Stability against breakup of a biexciton with hole mass 2 and electron masses 2 and 1

Four point charges move in continuous three-dimensional space, with H = Σ pᵢ²/2mᵢ + Σᵢ<ⱼ qᵢqⱼ/rᵢⱼ and ħ = 1. Particles 1 to 4 have charges +1, +1, −1, −1 and masses 2, 2, 2, 1. E is the bottom of the spectrum, at zero total momentum, with identical particles symmetric in space. Labels such as 13 name groups of particles. Is there a bound state, and by how much?

All bounds are rounded outwards (lower ones down, upper ones up), with T and the required −V rounded up. Percentages come from the printed numbers and, except the first trial function's, are rounded down.

By the HVZ theorem the continuum starts at the lowest breakup into two fragments. A trial energy proves binding only against lower bounds on those. A fragment with no attraction counts as 0, and a pair with attraction −g/r and ν = 1/mᵢ + 1/mⱼ has −g²/(2ν). Triples are bounded below by a verified local energy (Barta) or by their pairs. Upper bounds come from Gaussians or from their own breakups. Rounded outwards:
13, 23: g = 1, ν = 1, energy −0.5
14, 24: g = 1, ν = 1.5, energy [−0.33334, −0.33333]
123: [−0.52759, −0.52400], at least 4.8% below its pair 13
124: [−0.35441, −0.35268], at least 5.8% below its pair 14
134, 234: [−0.50078, −0.50000], not shown to be below its pair 13

The breakups, up to symmetry, are:
fragments | their charges | energy
13 + 24 | 0, 0 | [−0.83334, −0.83333]
123 + 4 | +1, −1 | [−0.52759, −0.52400]
134 + 2 | −1, +1 | [−0.50078, −0.50000]
124 + 3 | +1, −1 | [−0.35441, −0.35268]
12 + 34 | +2, −2 | 0
The lowest is 13 + 24.

A first trial function is exp(−Σ aᵢⱼrᵢⱼ²), with a₁₃ = a₂₃ = 0.13, a₁₄ = a₂₄ = 0.051 and the rest zero. Its kinetic energy is (3/2)Σaν ≈ (3/2)(2 × 0.13 × 1 + 2 × 0.051 × 1.5) ≈ 0.620. Each ⟨1/r⟩ is √(8/(πΩ)), where Ω is the pair's resistance in a network of conductances aᵢⱼ: Ω₁₂ = 11.05, Ω₁₃ = Ω₂₃ = 6.609, Ω₁₄ = Ω₂₄ = 12.57, Ω₃₄ = 13.65. The potential energy is 0.4801 − 2 × 0.6207 − 2 × 0.4501 + 0.4319 ≈ −1.230. The total, about −0.610, is 27% short of −0.83334.

Sums of such Gaussians, symmetrized and with every aᵢⱼ locally optimized as a random search adds terms, under a growing cap on their widths, give in ball arithmetic the upper bounds U. Margins are relative, and rounded down.
Gaussians | U | margin below −0.83334 | seconds
1 | −0.707 | −15.2% | 0.05
3 | −0.810 | −2.81% | 0.1
8 | −0.845 | 1.39% | 0.4
20 | −0.85845 | 3.01% | 1.3
60 | −0.86121 | 3.34% | 3.5
200 | −0.86144 | 3.37% | 17

U first passes −0.83334 with eight Gaussians. The system is bound, by at least 0.0281. A separate splitting of H into triples gives E ≥ −0.9659, so the binding energy is at most 0.133.

In the last trial state (⟨1/r⟩ is rounded so as to raise the energy, and ⟨r⟩ is uncertified):
pairs | qᵢqⱼ | ⟨1/r⟩ | ⟨r⟩ | ⟨r⟩ of the pair alone
12 | +1 | 0.37951 | 3.49 | –
13, 23 | −1 | 0.71222 | 2.44 | 1.50
14, 24 | −1 | 0.51833 | 3.00 | 2.25
34 | +1 | 0.35873 | 3.71 | –
Its potential energy is thus V ≤ −1.7228, and its kinetic energy is found to be T ≤ 0.37882/m₁ + 0.37882/m₂ + 0.51350/m₃ + 0.22589/m₄. For other masses the same state, best dilated, gives E ≤ −V²/(4T). That proves binding if it's below each breakup whose fragments don't have opposite charges, since a 1/r tail binds any that do. For example:
change | T | E ≤ | those breakups ≥ | verdict
m₁ × 0.8 | 0.90882 | −0.8164 | −0.8077 (14 + 23) | bound
m₁ × 1.25 | 0.82358 | −0.9009 | −0.8889 (13 + 24) | bound
m₃ × 0.8 | 0.92565 | −0.8016 | −0.7778 (13 + 24) | bound
m₃ × 1.25 | 0.81011 | −0.9159 | −0.8889 (13 + 24) | bound
m₄ × 0.8 | 0.91794 | −0.8083 | −0.7858 (13 + 24) | bound
m₄ × 1.25 | 0.81629 | −0.9090 | −0.8847 (13 + 24) | bound
m₁ and m₂ × 0.8 | 0.95617 | −0.7760 | −0.7522 (13 + 24) | bound
m₁ and m₂ × 1.25 | 0.78570 | −0.9443 | −0.9127 (13 + 24) | bound
At the original masses it's enough that −V ≥ 1.6946 > √(4 × 0.86146 × 0.83334). The repulsions add up to at most 0.7383 and can only raise thresholds, so they could all be 3.8% stronger.

Suppose that only one level of the trial state's symmetry lay below ρ = −0.83334, which isn't proved. With the state's variance of 0.0152 and ρ − U ≥ 0.0281, Temple's inequality would give E ≥ −0.8614498 − 0.0152/0.0281 ≥ −1.403, no better than −0.9659. A further calculation, which weights the residual by the inverse kinetic energy (Lehmann and Goerisch), would give −0.862032. Without the hypothesis, this shows only that some level lies between that value and ρ.